He⁺ in a hard sphere with a cubic field

In atomic units and without spin, H = ½p² − 2/r + 0.2(x⁴ + y⁴ + z⁴ − 3x²y² − 3y²z² − 3z²x²) in the continuum ball r < 2, with ψ = 0 at its wall. Enclose E, the lowest level with L_z ≡ 2 mod 4, odd parity in y and odd parity in z. Levels are counted within that sector.

Bounds are rounded outwards (lower ones and floors down, upper ones up). Gaps come from the printed numbers.

Split off U = 0.2(x⁴ + y⁴ + z⁴ − 3x²y² − 3y²z² − 3z²x²), which is at least −32/15 in the ball. The rest separates, and local energies bound its first levels:
level | orbital (m) | at least | with U = −32/15
1 | 4f (2) | 4.572 | 2.438
2 | 6h (2) | 9.547 | 7.413
3 | 5f (2) | 11.689 | 9.555

Try f = r³(2 − r)Y(3, 2), where Y(ℓ, m) are normalized spherical harmonics with Condon–Shortley signs, taken real and going as sin mφ.
  (x⁴ + y⁴ + z⁴ − 3x²y² − 3y²z² − 3z²x²)Y(3, 2) = r⁴[−(4/11)Y(3, 2) + (5√858/858)Y(7, 6) + (5√6/66)Y(7, 2)], and ⟨r⁴⟩ = 528/91.
With ⟨½p²⟩ = 55/8 and ⟨1/r⟩ = 11/16, E ≤ 6.875 − 1.375 − 192/455 ≤ 5.079, and the variance is 23.23. Temple's bound E ≥ ⟨H⟩ − variance/(ρ − ⟨H⟩) needs a floor ρ under level 2 but above ⟨H⟩, and 7.413 is one.

To raise it, replace U by sU − (32/15)(1 − s), so that every level rises with s. A floor ρ for one level then stays valid at larger s. There, each negative root of (H − ρ)v = μ(H − ρ)²v in a basis gives a floor ρ + 1/μ for one of the levels below (Lehmann). With 100 polynomials, and each s chosen beforehand from their Ritz values:
s | floor used | new floors, from level 1 | seconds, given the matrices
1 | 9.555 for level 3 | 4.268, 9.373 | 0.004
With ρ = 9.373 as the floor for level 2, the single function f gives E ≥ 5.0780 − 23.23/4.295 ≥ −0.4. Two orthogonal functions, each normalized, do better:
function | row of H | row of H² | coefficient
r³(2 − r)Y(3, 2) | 5.0780, 2.9029 | 49.0117, 117.8801 | 20
r³(2 − r)(r − 3/2)Y(3, 2) | 2.9029, 14.7902 | 117.8801, 473.6185 | −5
That mixture has ⟨H⟩ ≈ 1820.375/425 ≈ 4.2832, ⟨H²⟩ ≈ 7869.1225/425 ≈ 18.5156 and variance 0.170, so 4.249 ≤ E ≤ 4.284.

Lehmann's lower bound is Temple's for the best mixture. Here it and Ritz's upper bound use polynomials in r, x, y and z that vanish at the wall, and Δ ≈ 5.11 is the distance to level 2.
degree | functions | Lehmann from 7.413 | Lehmann from 9.373 | Ritz | gap/Δ | seconds, given the matrices
4 | 1 | −4.9 | −0.4 | 5.1 | 1.1 | 0.003
5 | 2 | 4.229 | 4.250 | 4.277 | 0.0053 | 0.003
6 | 4 | 4.244 | 4.257 | 4.276 | 0.0037 | 0.003
7 | 6 | 4.253 | 4.261 | 4.275 | 0.0027 | 0.003
8 | 10 | 4.257 | 4.2634 | 4.2704 | 0.0014 | 0.003
10 | 20 | 4.268681 | 4.268701 | 4.268732 | 6.1e-6 | 0.003
12 | 35 | 4.268713 | 4.2687194 | 4.2687278 | 1.6e-6 | 0.003
14 | 56 | 4.268726934 | 4.268726942 | 4.268726956 | 2.7e-9 | 0.005

The best function has ⟨x⁴ + y⁴ + z⁴ − 3x²y² − 3y²z² − 3z²x²⟩ ≈ −1.57 (f has −2.11), and its largest weights are 0.99951 on Y(3, 2), 2.6e-4 on Y(7, 2), 2.2e-4 on Y(7, 6) and 1.5e-7 on Y(9, 6) (uncertified).

Scaling the applied field:
factor | steps in s | level 2's floor before | after | lower | upper
0.1 | 0 | 9.333 | 9.333 | 4.54282 | 4.54283
0.3 | 1 | 8.907 | 9.498 | 4.48336 | 4.48337
0.7 | 1 | 8.053 | 9.428 | 4.36196 | 4.36197
1 | 1 | 7.413 | 9.373 | 4.26872 | 4.26873
1.3 | 1 | 6.773 | 8.811 | 4.17357 | 4.17358